Exactly solvable pieces for the spin-1/2 Heisenberg model on the ruby lattice with centred hexagons, J = (1, 1, 1)

Spins 1/2 sit on the infinite ruby lattice with centred hexagons. Its 2D cell has seven sites (A, B1 to B6), and B5(0,1) is B5 shifted by (0,1) cells. Each cell's 18 bonds form three symmetry classes:
class 1, J₁ = 1: B1–B2, B1–B3, B2–B3, B4–B5, B4–B6, B5–B6 (making triangles)
class 2, J₂ = 1: B1–B4, B1–B5(0,1), B2–B4(1,0), B2–B6(0,1), B3–B5(1,0), B3–B6 (making hexagons)
class 3, J₃ = 1: A–B1, A–B2(−1,0), A–B3(−1,1), A–B4, A–B5(0,1), A–B6(−1,1) (spokes, making six-arm stars)
H = Σ J Sᵢ·Sⱼ counts each bond once, with ħ = 1. Bound the ground-state energy per site, e.

Decimal bounds are rounded outwards (lower ones down, upper ones up). Gaps and percentages come from the printed numbers.

Let cₖ be the mean of ⟨S·S⟩ over class k. The classes have 6/7, 6/7 and 6/7 bonds per site, so e = (6/7)c₁ + (6/7)c₂ + (6/7)c₃. An operator inequality on a small piece, averaged over its symmetry copies, constrains c₁, c₂ and c₃ in any state. Minimizing e under such constraints gives a lower bound. A piece's sites are numbered as listed, and a sum of spins shares its letter with its quantum number.

Single bonds allow −3/4 ≤ c₁, c₂, c₃ ≤ 1/4, so e ≥ −27/14, with the optimum c = (−3/4, −3/4, −3/4).

Stars.
(a) On the five-arm star {B1, A, B2, B3, B4, B5(0,1)}, K = S₂+…+S₆ and T = S₁+K give S₁·K = (1/2)T(T+1) − (1/2)K(K+1) − 3/8, with minimum −7/4 at (K, T) = (5/2, 2) (next −5/4 at (3/2, 1), then −3/4 at (1/2, 0)). Its bonds 1–3, 1–4 (class 1), 1–5, 1–6 (class 2) and 1–2 (class 3) give 2c₁ + 2c₂ + c₃ ≥ −7/4, which the last optimum's −15/4 violates.
(b) On the six-arm star {A, B1, B4, B2(−1,0), B5(0,1), B3(−1,1), B6(−1,1)}, K = S₂+…+S₇ and T = S₁+K give S₁·K = (1/2)T(T+1) − (1/2)K(K+1) − 3/8, with minimum −2 at (K, T) = (3, 5/2) (next −3/2 at (2, 3/2), then −1 at (1, 1/2)). Its six bonds of class 3 give 6c₃ ≥ −2, which the last optimum's −9/2 violates.
By (a) and (b), e = (3/7)(2c₁ + 2c₂ + c₃) + (1/14)(6c₃) ≥ −3/4 − 1/7 = −25/28, now at c = (−1/4, −11/24, −1/3).

Simplices.
(c) On the triangle {A, B1, B4}, T = S₁+S₂+S₃ gives S₁·S₂ + S₁·S₃ + S₂·S₃ = (1/2)T(T+1) − 9/8, with minimum −3/4 at T = 1/2 (next 3/4 at 3/2). Its bonds 2–3 (class 2) and 1–2, 1–3 (class 3) give c₂ + 2c₃ ≥ −3/4, which the last optimum's −9/8 violates.
(d) The triangle {B1, B2, B3} has the levels of (c). Its three bonds of class 1 give 3c₁ ≥ −3/4, which the last optimum's −3/4 just meets.
The new optimum also rests on a piece of an earlier kind.
(e) On the two-arm star {B1, B4, B5(0,1)}, K = S₂+S₃ and T = S₁+K give S₁·K = (1/2)T(T+1) − (1/2)K(K+1) − 3/8, with minimum −1 at (K, T) = (1, 1/2) (next 0 at (0, 1/2), then 1/2 at (1, 3/2)). Its two bonds of class 2 give 2c₂ ≥ −1, which the last optimum's −11/12 satisfies.
By (e), (c) and (d), e = (3/14)(2c₂) + (3/7)(c₂ + 2c₃) + (2/7)(3c₁) ≥ −3/14 − 9/28 − 3/14 = −3/4, now at c = (−1/4, −1/2, −1/8).

Complete multipartite pieces gain nothing, as c = (−1/4, −1/2, −1/8) still satisfies both inequalities kept for these pieces: 2c₂ + 2c₃ ≥ −2, from equal weights on the square {A, B1, B4, B5(0,1)} (opposite corners first); and 2c₁ + 2c₂ ≥ −2, from equal weights on the square {B1, B6, B3, B4} (opposite corners first).

Pieces with weighted inner bonds.
(f) On the braced square {B1, A, B4, B5(0,1)}, K = S₃+S₄, L = S₂+K and T = S₁+L give 3S₁·L + S₂·K = (3/2)T(T+1) − L(L+1) − (1/2)K(K+1) − 3/2, with minimum −13/4 at (K, L, T) = (1, 1/2, 0) and (1, 3/2, 1) (next −9/4 at (0, 1/2, 0)). Its bonds 1–3, 1–4 (class 2) and 1–2, 2–3, 2–4 (class 3), counted with their weights, give 6c₂ + 5c₃ ≥ −13/4, which the last optimum's −29/8 violates.
(g) On the 6-site piece {B1, B2, B3, A, B4, B5(0,1)}, K = S₂+S₃, L = S₅+S₆, M = S₄+L, N = K+M and T = S₁+N give 6S₁·N + 2S₄·L + 3S₂·S₃ = 3T(T+1) − 3N(N+1) + M(M+1) − L(L+1) + (3/2)K(K+1) − 21/4, with minimum −35/4 at (K, L, M, N, T) = (0, 1, 1/2, 1/2, 0), (0, 1, 3/2, 3/2, 1), (1, 1, 1/2, 3/2, 1) and (1, 1, 3/2, 5/2, 2) (next −27/4 at (0, 0, 1/2, 1/2, 0) and (1, 0, 1/2, 3/2, 1)). Its bonds 1–2, 1–3, 2–3 (class 1), 1–5, 1–6 (class 2) and 1–4, 4–5, 4–6 (class 3), counted with their weights, give 15c₁ + 12c₂ + 10c₃ ≥ −35/4, which the last optimum's −11 violates.
(h) On the three-triangle windmill {A, B1, B4, B2(−1,0), B6(−1,1), B5(0,1), B3(−1,1)}, K = S₂+S₃, L = S₄+S₅, M = S₆+S₇, N = K+L+M and T = S₁+N give 2S₁·N + S₆·S₇ + S₄·S₅ + S₂·S₃ = T(T+1) − N(N+1) + (1/2)M(M+1) + (1/2)L(L+1) + (1/2)K(K+1) − 3, with minimum −13/4 at (K, L, M, N, T) = (0, 0, 1, 1, 1/2), (0, 1, 1, 2, 3/2) and (1, 1, 1, 3, 5/2) (next −9/4), up to swapping like groups of sites. Its bonds 2–3, 4–5, 6–7 (class 2) and 1–2, 1–3, 1–4, 1–5, 1–6, 1–7 (class 3), counted with their weights, give 3c₂ + 12c₃ ≥ −13/4, which the last optimum's −3 satisfies.
By (f), (g) and (h), e = (2/95)(6c₂ + 5c₃) + (2/35)(15c₁ + 12c₂ + 10c₃) + (2/133)(3c₂ + 12c₃) ≥ −13/190 − 1/2 − 13/266 = −821/1330, now at c = (−3/20, −91/228, −13/76).

Trial states give upper bounds.
Point the spins in a plane, with A at 0°, B1 at 105°, B2 at 225°, B3 at 345°, B4 at 255°, B5 at 15°, B6 at 135°, and turn them by 120° and 240° per cell along the two axes. Then c₁ = (1/4)cos 120°, c₂ = (1/4)cos 150° and c₃ = (1/4)cos 105°, so e ≤ −0.3481.
Put B3 and B4 down and A, B1, B2, B5 and B6 up, reversing with each step along the second axis. Then 4 of 6, 6 of 6 and 3 of 6 bonds are antiparallel, so c = (−1/12, −1/4, 0) and e ≤ −2/7 < −0.2857.
On each antiparallel bond, with i up and j down, now apply exp(−2iθ SˣᵢSʸⱼ), and write s = sin θ, u = cos θ. These gates commute, and a partner of spin S shortens a site's mean spin by u^(2S). Summing 2S over a site's partners gives m = 3 (A, B1, B2), 4 (B3, B5, B6) and 5 (B4). With g = uᵐ⁻¹, a gated bond's ⟨S·S⟩ is multiplied by gᵢgⱼ + s(gᵢ + gⱼ), and any other's by u^(2S) for each partner that its ends don't share:
  c₁ = (1/24)u⁴ − (1/12)u⁵ + (1/24)u⁶ − (1/12)u⁷ − (1/12)su² − (1/6)su³ − (1/12)su⁴
  c₂ = −(1/12)u⁵ − (1/6)u⁶ − (1/6)su² − (1/4)su³ − (1/12)su⁴
  c₃ = (1/12)u² + (1/24)u³ − (1/12)u⁵ − (1/24)u⁶ − (1/8)su² − (1/12)su³ − (1/24)su⁴
At s = 0.33, c ≈ (−0.1482, −0.3206, −0.0534) and e ≤ −0.4476.
Or isolate the braced square {A, B1, B4, B5(0,1)}, the bonds {B2, B3}, {B5, B6} and {A(0,1), B2(−1,1)} and the square {B1(0,1), B6(0,1), B3(0,1), B4(0,1)}, repeated by (1,0) and (1,−2). Rotation-averaged ground states make all other bonds vanish. On {A, B1, B4, B5(0,1)}, K = S₃+S₄ and T = S₁+S₂+K give S₁·S₂ + S₁·K + S₂·K = (1/2)T(T+1) − (1/2)K(K+1) − 3/4, with minimum −7/4 at (K, T) = (1, 0). On {B1(0,1), B6(0,1), B3(0,1), B4(0,1)}, K = S₁+S₂, L = S₃+S₄ and T = K+L give K·L = (1/2)T(T+1) − (1/2)L(L+1) − (1/2)K(K+1), with minimum −2 at (K, L, T) = (1, 1, 0). So e ≤ (−7/4 − 3 × 3/4 − 2)/14 = −3/7 < −0.4285.

Each row keeps the pieces above it, except in the last column. Gaps run from the exact fractions above to the −0.4476 of the gated state, relative to its magnitude.
pieces added | inequalities kept for these pieces (the strongest for each left side) | e ≥ | gap | e ≥ from these and single bonds
single bonds | 6 | −1.9286 | 331% | −1.9286
stars | 14 | −0.8929 | 99% | −0.8929
simplices | 2 | −0.7500 | 68% | −0.8572
complete multipartite pieces | 2 | −0.7500 | 68% | −1.5000
pieces with weighted inner bonds | 44 | −0.6173 | 38% | −0.6173
The last column also rests on:
  for simplices, e = (3/7)c₂ + (3/7)(c₂ + 2c₃) + (2/7)(3c₁) ≥ −9/28 − 9/28 − 3/14 = −6/7
  for complete multipartite pieces, e = (6/7)c₁ + (3/7)(2c₂ + 2c₃) ≥ −9/14 − 6/7 = −3/2
Of the inequalities kept in all rows together, 52 aren't printed above, as no bound in the table needs them.

So −0.6173 ≤ e ≤ −0.4476. The gated state leaves slack 1.0594 in (f), 2.1458 in (g) and 1.6474 in (h). Multiplied by 2/95, 2/35 and 2/133, that is 13%, 72% and 15% of the gap of 0.1697. With e ≤ −0.4476, single bonds and the lettered inequalities force −0.250 ≤ c₁ ≤ 0.048; −0.500 ≤ c₂ ≤ −0.001; −0.271 ≤ c₃ ≤ 0.228.

Varying J₂ alone needs no new inequality. The bound is then a broken line:
J₂ | optimal c | e ≥
0 to 1/4 | (−1/4, 1/4, −1/3) | −1/2 + (3/14)J₂
1/4 to 53/60 | (−1/4, −55/228, −4/19) | −15/38 − (55/266)J₂
53/60 to 6/5 | (−3/20, −91/228, −13/76) | −183/665 − (13/38)J₂
6/5 to 2 | (−3/20, −1/2, −1/20) | −6/35 − (3/7)J₂